Positive operators on two qubits: is AB + BA ≥ 0?

X, Y, Z are Pauli matrices, and a string is a product of them. Show that A and B are nonnegative, and decide whether AB + BA ≥ 0, as it would be for numbers.
  (a) A = 7 − 4Z₁ − 2X₂ + 3X₁X₂; B = 7 − 3X₁X₂ + 4Z₁X₂ + 2Z₁Z₂
  (b) A = 8 − Z₁ − 4X₂ + 3X₁X₂; B = 7 + 2X₁X₂ + 2Z₁X₂ − 4Z₁Z₂
  (c) A = 6 − 2Z₁ − X₂ + 4X₁X₂; B = 6 − 2X₁X₂ − Z₁X₂ + 3Z₁Z₂
  (d) A = 3 + Z₁ + X₂ + X₁X₂; B = 6 + 2X₁X₂ + 4Z₁X₂ + Z₁Z₂

Bounds are rounded outwards (lower ones down, upper ones up).

(a) A sum Σ aP of mutually anticommuting strings squares to Σ a², so it is at least −√(Σ a²). Splitting the terms into such groups,
  −4Z₁ + 3X₁X₂ ≥ −√(16 + 9) = −5
  −2X₂ ≥ −2
and A ≥ 0. Likewise
  −3X₁X₂ + 4Z₁X₂ ≥ −√(9 + 16) = −5
  2Z₁Z₂ ≥ −2
and B ≥ 0. If A and B commuted, that would settle it. But AB − BA = 24iY₁X₂ + 8iZ₁Y₂ − 24iY₁.

Anticommuting pairs drop out of the symmetric product: AB + BA = 80 − 60X₂ − 16Z₂ − 72Z₁ + 12X₁ − 12Y₁Y₂ + 56Z₁X₂ + 28Z₁Z₂. The question is whether M = AB + BA = 80 + 4H is nonnegative, where H = −15X₂ − 4Z₂ − 18Z₁ + 3X₁ − 3Y₁Y₂ + 14Z₁X₂ + 7Z₁Z₂.

Take the state (unnormalized, with Z = 1 on ↑):
  |↑↑⟩ + 5|↑↓⟩ on sites 1 and 2, with ⟨X₁⟩ = ⟨Y₁Y₂⟩ = 0, ⟨Z₁⟩ = 1, ⟨X₂⟩ = ⟨Z₁X₂⟩ = 5/13, ⟨Z₂⟩ = ⟨Z₁Z₂⟩ = −12/13
This gives ⟨H⟩ = −15·(5/13) − 4·(−12/13) − 18 + 14·(5/13) + 7·(−12/13) = −275/13 ≤ −21.1538. Then ⟨M⟩ = 80 + 4·(−275/13) = −60/13 ≤ −4.6153, so the inequality is false. M's least eigenvalue (uncertified) is about −5.676.

(b) Grouping the terms,
  −Z₁ + 3X₁X₂ ≥ −√(1 + 9) = −√10
  −4X₂ ≥ −4
and A ≥ 4 − √10 ≥ 0.83. Likewise
  2Z₁X₂ − 4Z₁Z₂ ≥ −√(4 + 16) = −2√5
  2X₁X₂ ≥ −2
and B ≥ 5 − 2√5 ≥ 0.52. But AB − BA = −4iY₁X₂ − 32iZ₁Y₂ − 12iY₁.

Now AB + BA = 124 − 60X₂ + 8Z₂ − 30Z₁ − 16X₁ + 24Y₁Y₂ + 74X₁X₂ + 32Z₁X₂ − 64Z₁Z₂. The question is whether M = AB + BA = 124 + 2H is nonnegative, where H = −30X₂ + 4Z₂ − 15Z₁ − 8X₁ + 12Y₁Y₂ + 37X₁X₂ + 16Z₁X₂ − 32Z₁Z₂.

Take the state:
  7|↑↑⟩ + 2|↑↓⟩ − 3|↓↑⟩ − 6|↓↓⟩ on sites 1 and 2, with ⟨X₁⟩ = −33/49, ⟨Z₁⟩ = 4/49, ⟨X₂⟩ = 32/49, ⟨Z₂⟩ = 9/49, ⟨X₁X₂⟩ = −48/49, ⟨Y₁Y₂⟩ = ⟨Z₁Z₂⟩ = 36/49, ⟨Z₁X₂⟩ = −4/49
This gives ⟨H⟩ = −30·(32/49) + 4·(9/49) − 15·(4/49) − 8·(−33/49) + 12·(36/49) + 37·(−48/49) + 16·(−4/49) − 32·(36/49) = −3280/49 ≤ −66.9387. Then ⟨M⟩ = 124 + 2·(−3280/49) = −484/49 ≤ −9.8775, so the inequality is false. M's least eigenvalue is about −10.340.

(c) Grouping the terms,
  −2Z₁ + 4X₁X₂ ≥ −√(4 + 16) = −2√5
  −X₂ ≥ −1
and A ≥ 5 − 2√5 ≥ 0.52. Likewise
  −Z₁X₂ + 3Z₁Z₂ ≥ −√(1 + 9) = −√10
  −2X₁X₂ ≥ −2
and B ≥ 4 − √10 ≥ 0.83. But AB − BA = 8iY₁X₂ + 6iZ₁Y₂ + 8iY₁.

Now AB + BA = 56 − 8X₂ − 12Z₂ − 22Z₁ + 4X₁ − 24Y₁Y₂ + 24X₁X₂ − 12Z₁X₂ + 36Z₁Z₂. The question is whether M = AB + BA = 56 + 2H is nonnegative, where H = −4X₂ − 6Z₂ − 11Z₁ + 2X₁ − 12Y₁Y₂ + 12X₁X₂ − 6Z₁X₂ + 18Z₁Z₂.

Take the state:
  2|↑↑⟩ + 4|↑↓⟩ − |↓↓⟩ on sites 1 and 2, with ⟨X₁⟩ = −8/21, ⟨Z₁⟩ = 19/21, ⟨X₂⟩ = ⟨Z₁X₂⟩ = 16/21, ⟨Z₂⟩ = −13/21, ⟨X₁X₂⟩ = −4/21, ⟨Y₁Y₂⟩ = 4/21, ⟨Z₁Z₂⟩ = −11/21
This gives ⟨H⟩ = −4·(16/21) − 6·(−13/21) − 11·(19/21) + 2·(−8/21) − 12·(4/21) + 12·(−4/21) − 6·(16/21) + 18·(−11/21) = −601/21 ≤ −28.6190. Then ⟨M⟩ = 56 + 2·(−601/21) = −26/21 ≤ −1.2380, so the inequality is false. M's least eigenvalue is about −1.374.

(d) Grouping the terms,
  Z₁ + X₁X₂ ≥ −√(1 + 1) = −√2
  X₂ ≥ −1
and A ≥ 2 − √2 ≥ 0.58. Likewise
  2X₁X₂ + 4Z₁X₂ ≥ −√(4 + 16) = −2√5
  Z₁Z₂ ≥ −1
and B ≥ 5 − 2√5 ≥ 0.52. But AB − BA = 4iY₁X₂ − 2iZ₁Y₂ − 8iY₁.

Now AB + BA = 40 + 20X₂ + 2Z₂ + 20Z₁ + 4X₁ − 2Y₁Y₂ + 24X₁X₂ + 24Z₁X₂ + 6Z₁Z₂. The question is whether M = AB + BA = 40 + 2H is nonnegative, where H = 10X₂ + Z₂ + 10Z₁ + 2X₁ − Y₁Y₂ + 12X₁X₂ + 12Z₁X₂ + 3Z₁Z₂.

Take the state:
  3|↑↑⟩ − 4|↑↓⟩ + 4|↓↑⟩ − 2|↓↓⟩ on sites 1 and 2, with ⟨X₁⟩ = 8/9, ⟨Z₁⟩ = ⟨Z₂⟩ = 1/9, ⟨X₂⟩ = −8/9, ⟨X₁X₂⟩ = −44/45, ⟨Y₁Y₂⟩ = −4/9, ⟨Z₁X₂⟩ = −8/45, ⟨Z₁Z₂⟩ = −19/45
This gives ⟨H⟩ = 10·(−8/9) + 1/9 + 10·(1/9) + 2·(8/9) + 4/9 + 12·(−44/45) + 12·(−8/45) + 3·(−19/45) = −926/45 ≤ −20.5777. Then ⟨M⟩ = 40 + 2·(−926/45) = −52/45 ≤ −1.1555, so the inequality is false. M's least eigenvalue is about −1.172.